Is the CCSD density matrix that of any state? MgGeH₂ with Ge–H at 3.2 Å, (6e, 8o)

The model geometry is Cs, with these bond lengths in Å: Mg–Ge 2.59; each Ge–H 1.62. Angles: H1–Ge–H2 89°, H1–Ge–Mg 75°. From there Ge–H1 and Ge–H2 are set to 3.2 Å, the pieces moving rigidly. H is the Coulomb Hamiltonian of 6 electrons in the 8 natural orbitals of a ¹A′ CASSCF/def2-SVP solution, with 20 inner orbitals (15 a′, 5 a″) kept full. This finite model is defined by its integrals in double precision, and its lower bounds say nothing about the continuum.

Orbitals (Cs labels; main atomic weights):
1 (a′): σ(Mg–Ge); Mg 3s 53%, Ge 4p 35%
2 (a″): σ(Ge–H); H 1s 56%, Ge 4p 39%
3 (a′): σ(Ge–H); H 1s 55%, Ge 4p 40%
4 (a′): σ*(Ge–H); Ge 4p 52%, H 1s 43%
5 (a″): σ*(Ge–H); Ge 4p 53%, H 1s 43%
6 (a′): σ*(Mg–Ge); Ge 4p 54%, Mg 3s 29%
7 (a″), 8 (a′): Mg 3p

The determinant Φ with occupations |22200000⟩ lies at −2275.4665 hartree. E is H's lowest singlet eigenvalue, in millihartree (mEh) from there, and −E will be called the correlation energy. Which positivity conditions do the CCSD moments break, and does that take the CCSD energy below E?

Energy bounds are rounded outwards (lower ones down, upper ones up), and the Hartree–Fock, MP2, CCSD and CCSD(T) energies towards E. The bounds' gaps, and the percentages that follow, come from the printed numbers.

⟨H⟩ is linear in the one- and two-electron density matrices (the moments), so its minimum under conditions that every state obeys is a lower bound, here certified in interval arithmetic. The minimizing moments are called the optimum. With annihilators a, occupations n = a†a and their total N, ⟨B†B⟩ ≥ 0 for any linear combination B of monomials aa (D), a†a† (Q) or a†a (G). For aaa (T1) or a†aa (T2), the three-electron terms cancel in ⟨B†B + BB†⟩ ≥ 0. The moments are spin-invariant, and obey the sum rules ⟨X(N − 6)⟩ = ⟨XS_z⟩ = 0 for X = 1 or a†a.

Full CI (606 ¹A′ functions) gives a state Ψ with the leading weights |22200000⟩ 0.551, |21111000⟩ 0.143, |22020000⟩ 0.065, |20202000⟩ 0.064, |02200200⟩ 0.036, |20022000⟩ 0.034. Ψ proves E ≤ −189.861 and is numerically exact, so a lower bound's gap to that is its own slack. MP2, CCSD (iterated from the CISD amplitudes) and CCSD(T) are floating-point values for the same H, on the restricted Hartree–Fock solution that Φ relaxes to. Its HOMO–LUMO gap is 0.23 hartree. In mEh from Φ, it lies at −11.231, MP2 at −106.002, CCSD at −183.855 and CCSD(T) at −193.789.

The CCSD moments are symmetrized matrix elements between its left (Λ) and right states. They obey the sum rules and give its energy, but since the two states differ, squares need not be positive. Like the optima, they are uncertified. In this selection, n with no arrow counts both spins, and S is an orbital's spin.
rounded mean of | Ψ | CCSD | DQG+T1+T2 | DQG
n₁ | 1.819 | 1.798 | 1.811 | 1.794
n₂ | 1.566 | 1.555 | 1.562 | 1.556
n₃ | 1.561 | 1.541 | 1.557 | 1.541
n₄ | 0.427 | 0.451 | 0.429 | 0.430
n₅ | 0.422 | 0.447 | 0.425 | 0.422
n₆ | 0.161 | 0.187 | 0.167 | 0.188
n₇, n₈ | 0.022 | 0.011 | 0.025 | 0.034
a†₄↑a†₄↓a₃↓a₃↑ | −0.261 | −0.304 | −0.261 | −0.300
a†₅↑a†₅↓a₂↓a₂↑ | −0.259 | −0.302 | −0.259 | −0.294
a†₆↑a†₆↓a₁↓a₁↑ | −0.232 | −0.255 | −0.232 | −0.252
S₂·S₃ | −0.113 | −0.136 | −0.113 | −0.101
S₄·S₅ | −0.113 | −0.136 | −0.113 | −0.106

An eigenvalue is the least value of a condition's mean square over B with coefficients of norm 1. For the CCSD moments:
condition | eigenvalue | its operator B
D | −0.044 | 0.65 a₄↓a₄↑ − 0.63 a₅↓a₅↑ + 0.25 a₃↓a₃↑ − 0.24 a₂↓a₂↑ − 0.12 a₈↓a₃↑ + …
Q | −0.042 | 0.68 a†₂↑a†₂↓ − 0.64 a†₃↑a†₃↓ + 0.25 a†₅↑a†₅↓ − 0.24 a†₄↑a†₄↓ + …
G | −0.044 | 0.47 a†₂↑a₄↑ + 0.47 a†₂↓a₄↓ − 0.45 a†₃↑a₅↑ − 0.45 a†₃↓a₅↓ + 0.17 a†₅↑a₃↑ + …
T1 | −0.040 | 0.66 a₈↑a₂↓a₂↑ − 0.63 a₈↑a₃↓a₃↑ + 0.25 a₈↑a₅↓a₅↑ − 0.24 a₈↑a₄↓a₄↑ − 0.12 a₄↓a₄↑a₃↑ + …
T2 | −0.079 | 0.42 n₄↓a₃↑ + 0.38 n₄↑a₃↑ − 0.37 a†₃↓a₄↓a₄↑ + 0.27 n₅↑a₃↑ + 0.25 a†₂↓a₅↑a₄↓ + …

CCSD violates D, for example on orbitals 3 [σ(Ge–H)] and 4 [σ*(Ge–H)]. Take B₁ = a₃↓a₃↑ and B₂ = a₄↓a₄↑.
rounded mean of | Ψ | CCSD
B₁†B₁ = n₃↑n₃↓ | 0.692 | 0.659
B₂†B₂ = n₄↑n₄↓ | 0.127 | 0.116
B₁†B₂ = a†₃↑a†₃↓a₄↓a₄↑ | −0.261 | −0.304
In the last column the cross term's size exceeds the Cauchy–Schwarz limit √(0.659×0.116) = 0.276. For B = B₁ + 2B₂, ⟨B†B⟩ = 0.659 + 4×0.116 − 4×0.304 = −0.093, against 0.156 in Ψ.

CCSD violates Q, for example on orbitals 2 [σ(Ge–H)] and 5 [σ*(Ge–H)]. Take B₁ = a†₅↑a†₅↓ and B₂ = a†₂↑a†₂↓.
rounded mean of | Ψ | CCSD
B₁†B₁ = (1−n₅↑)(1−n₅↓) = 1 − n₅↑ − n₅↓ + n₅↑n₅↓ | 0.703 | 0.667
B₂†B₂ = (1−n₂↑)(1−n₂↓) = 1 − n₂↑ − n₂↓ + n₂↑n₂↓ | 0.129 | 0.112
B₁†B₂ = a₅↓a₅↑a†₂↑a†₂↓ = a†₂↑a†₂↓a₅↓a₅↑ | −0.259 | −0.302
In the last column the cross term's size exceeds the Cauchy–Schwarz limit √(0.667×0.112) = 0.273. For B = B₁ + 2B₂, ⟨B†B⟩ = 0.667 + 4×0.112 − 4×0.302 = −0.093, against 0.183 in Ψ.

CCSD violates G, for example on orbitals 2, 3 [σ(Ge–H)] and 4, 5 [σ*(Ge–H)]. Take B₁ = a†₅↓a₃↓ and B₂ = a†₂↑a₄↑.
rounded mean of | Ψ | CCSD
B₁†B₁ = n₃↓(1−n₅↓) = n₃↓ − n₃↓n₅↓ | 0.674 | 0.621
B₂†B₂ = (1−n₂↑)n₄↑ = n₄↑ − n₂↑n₄↑ | 0.105 | 0.071
B₁†B₂ = a†₃↓a₅↓a†₂↑a₄↑ = a†₂↑a†₃↓a₅↓a₄↑ | −0.209 | −0.222
In the last column the cross term's size exceeds the Cauchy–Schwarz limit √(0.621×0.071) = 0.210. For B = B₁ + 3B₂, ⟨B†B⟩ = 0.621 + 9×0.071 − 6×0.222 = −0.072, against 0.365 in Ψ.

CCSD violates T1, for example on orbitals 2 [σ(Ge–H)], 5 [σ*(Ge–H)] and 7 [Mg 3p]. Take B₁ = a₇↑a₅↓a₅↑ and B₂ = a₇↑a₂↓a₂↑ (braces are anticommutators).
rounded mean of | Ψ | CCSD
{B₁†, B₁} = n₅↑n₅↓n₇↑ + (1−n₅↑)(1−n₅↓)(1−n₇↑) = 1 − n₅↑ − n₅↓ − n₇↑ + n₅↑n₅↓ + n₅↑n₇↑ + n₅↓n₇↑ | 0.697 | 0.662
{B₂†, B₂} = n₂↑n₂↓n₇↑ + (1−n₂↑)(1−n₂↓)(1−n₇↑) | 0.131 | 0.116
{B₁†, B₂} = [n₇↑ + (1−n₇↑)]a†₅↑a†₅↓a₂↓a₂↑ = a†₅↑a†₅↓a₂↓a₂↑ | −0.259 | −0.302
In the last column the cross term's size exceeds the Cauchy–Schwarz limit √(0.662×0.116) = 0.277. For B = B₁ + 2B₂, ⟨B†B + BB†⟩ = 0.662 + 4×0.116 − 4×0.302 = −0.082, against 0.185 in Ψ.

CCSD violates T2, for example on orbitals 3 [σ(Ge–H)], 4 [σ*(Ge–H)] and 7 [Mg 3p]. Take B₁ = a†₇↓a₃↓a₃↑ and B₂ = a†₇↓a₄↓a₄↑.
rounded mean of | Ψ | CCSD
{B₁†, B₁} = n₃↑n₃↓(1−n₇↓) + (1−n₃↑)(1−n₃↓)n₇↓ = n₇↓ + n₃↑n₃↓ − n₃↑n₇↓ − n₃↓n₇↓ | 0.688 | 0.655
{B₂†, B₂} = n₄↑n₄↓(1−n₇↓) + (1−n₄↑)(1−n₄↓)n₇↓ | 0.133 | 0.121
{B₁†, B₂} = [(1−n₇↓) + n₇↓]a†₃↑a†₃↓a₄↓a₄↑ = a†₃↑a†₃↓a₄↓a₄↑ | −0.261 | −0.304
In the last column the cross term's size exceeds the Cauchy–Schwarz limit √(0.655×0.121) = 0.282. For B = B₁ + 2B₂, ⟨B†B + BB†⟩ = 0.655 + 4×0.121 − 4×0.304 = −0.077, against 0.176 in Ψ.

The lower bounds L are:
conditions | L | gap over −E | seconds
DQ | −496.682 | 162% | 0.2
DQG | −202.536 | 6.7% | 0.2
DQG+T1 | −197.886 | 4.2% | 0.5
DQG+T1+T2 | −191.299 | 0.76% | 4.7
Each comes with an identity ⟨H⟩ − L = a sum of squares, which holds for any moments that obey the sum rules. Split by condition, the certificates found give, in mEh:
certificate | moments | D | Q | G | T1 | T2 | rounding | ⟨H⟩ − L
DQ | Ψ | 283.085 | 23.734 | – | – | – | 0.002 | 306.821
DQ | CCSD | 290.785 | 22.042 | – | – | – | 0.000 | 312.827
DQG | Ψ | 3.719 | 0.369 | 8.586 | – | – | 0.001 | 12.675
DQG | CCSD | 2.252 | 0.274 | 16.156 | – | – | −0.001 | 18.681
DQG+T1 | Ψ | 1.681 | 0.000 | 3.672 | 2.671 | – | 0.001 | 8.025
DQG+T1 | CCSD | 1.872 | 0.000 | 9.677 | 2.483 | – | −0.001 | 14.031
DQG+T1+T2 | Ψ | 0.091 | 0.052 | 0.103 | 0.011 | 1.180 | 0.001 | 1.438
DQG+T1+T2 | CCSD | −0.277 | 0.348 | 0.322 | 0.129 | 6.923 | −0.001 | 7.444

CCSD is at least 6.006 mEh above E (about 3.2% of −E), although no state has its moments. Only DQG+T1+T2 shows that CCSD(T) is below E, and puts it at least 2.490 mEh below (about 1.3% of −E). MP2 is at least 83.859 mEh above E (about 44% of −E).